A nonomino in the magnetic field B = 2.5

■ ■ ■ ■ ·
■ ■ ■ ■ ■

These unit squares have the origin at the picture's lower left corner. Bound the lowest eigenvalue λ₁ of the continuum (−i∇ − A)², with curl A = B and hard walls.

Bounds, including that on |A|, are rounded outwards (lower ones down, upper ones up). Percentages come from the printed bounds.

The flux is 2.5×9/2π = 3.58 quanta. Take A = B(−0.8y + 0.8, 0.2x − 0.5).

hull corner | A/B | squared
(0, 0) | (0.8, −0.5) | 0.89
(5, 0) | (0.8, 0.5) | 0.89
(5, 1) | (0, 0.5) | 0.25
(4, 2) | (−0.8, 0.3) | 0.73
(0, 2) | (−0.8, −0.5) | 0.89

So |A| ≤ 0.944B, and by the triangle inequality no √λₙ moves faster than 0.944 per unit of B. If the bound so carried for level n exceeds Ritz value n − 1, Lehmann–Goerisch restores tight lower bounds below n. Each step thus spends at least one level. At B = 0, where Lehmann–Goerisch starts the chain from Liu's bound on a higher level, 3.0567 ≤ λ₁ ≤ 3.0569. Each row carries one bound to the next field, checks it against the Ritz value below it, and encloses λ₁ there.

at the old B | new B | carried bound | Ritz | λ₁
λ₂₀ ≥ 37.15 | 0.1 | (√37.15 − 0.0944)² ≥ 36.00 | λ₁₉ ≤ 35.32 | 3.057 to 3.058
λ₁₉ ≥ 34.99 | 0.28 | (√34.99 − 0.16992)² ≥ 33.00 | λ₁₈ ≤ 32.33 | 3.064 to 3.065
λ₁₇ ≥ 31.59 | 0.48 | (√31.59 − 0.1888)² ≥ 29.50 | λ₁₆ ≤ 29.18 | 3.080 to 3.081
λ₁₆ ≥ 28.91 | 0.58 | (√28.91 − 0.0944)² ≥ 27.90 | λ₁₅ ≤ 27.65 | 3.091 to 3.092
λ₁₅ ≥ 27.39 | 0.74 | (√27.39 − 0.15104)² ≥ 25.83 | λ₁₄ ≤ 25.60 | 3.113 to 3.114
λ₁₄ ≥ 25.44 | 0.78 | (√25.44 − 0.03776)² ≥ 25.06 | λ₁₃ ≤ 24.71 | 3.119 to 3.120
λ₁₃ ≥ 24.57 | 0.92 | (√24.57 − 0.13216)² ≥ 23.27 | λ₁₂ ≤ 23.09 | 3.144 to 3.145
λ₁₁ ≥ 22.51 | 1.12 | (√22.51 − 0.1888)² ≥ 20.75 | λ₁₀ ≤ 20.53 | 3.185 to 3.186
λ₁₀ ≥ 20.50 | 1.52 | (√20.50 − 0.3776)² ≥ 17.22 | λ₉ ≤ 17.01 | 3.293 to 3.294
λ₉ ≥ 16.99 | 1.6 | (√16.99 − 0.07552)² ≥ 16.37 | λ₈ ≤ 16.22 | 3.318 to 3.319
λ₈ ≥ 16.19 | 1.88 | (√16.19 − 0.26432)² ≥ 14.13 | λ₇ ≤ 14.00 | 3.416 to 3.417
λ₇ ≥ 13.95 | 2.04 | (√13.95 − 0.15104)² ≥ 12.84 | λ₆ ≤ 12.67 | 3.478 to 3.479
λ₆ ≥ 12.64 | 2.16 | (√12.64 − 0.11328)² ≥ 11.84 | λ₅ ≤ 11.80 | 3.528 to 3.529
λ₅ ≥ 11.75 | 2.44 | (√11.75 − 0.26432)² ≥ 10.00 | λ₄ ≤ 9.855 | 3.654 to 3.655
λ₄ ≥ 9.818 | 2.5 | (√9.818 − 0.05664)² ≥ 9.466 | λ₃ ≤ 7.111 | 3.68320 to 3.68325

After 15 steps with 706 quintic functions (3.9 s), 3.68320 ≤ λ₁ ≤ 3.68325, a width of 0.0080% of the magnetic shift, which is about 3.68325 − 3.0567 = 0.62655. Also 4.993 ≤ λ₂ ≤ 4.994 and 7.109 ≤ λ₃ ≤ 7.111. The Landau bound λ₁ ≥ B reaches 68% of λ₁, and the diamagnetic bound, which is the field-free 3.0567, reaches 83%. Uncertified, the field-free state has the position covariance C ≈ [0.552, −0.005; −0.005, 0.131], so its shift B² det C/tr C ≈ 0.661 in the best linear gauge is 1.05 times the true one.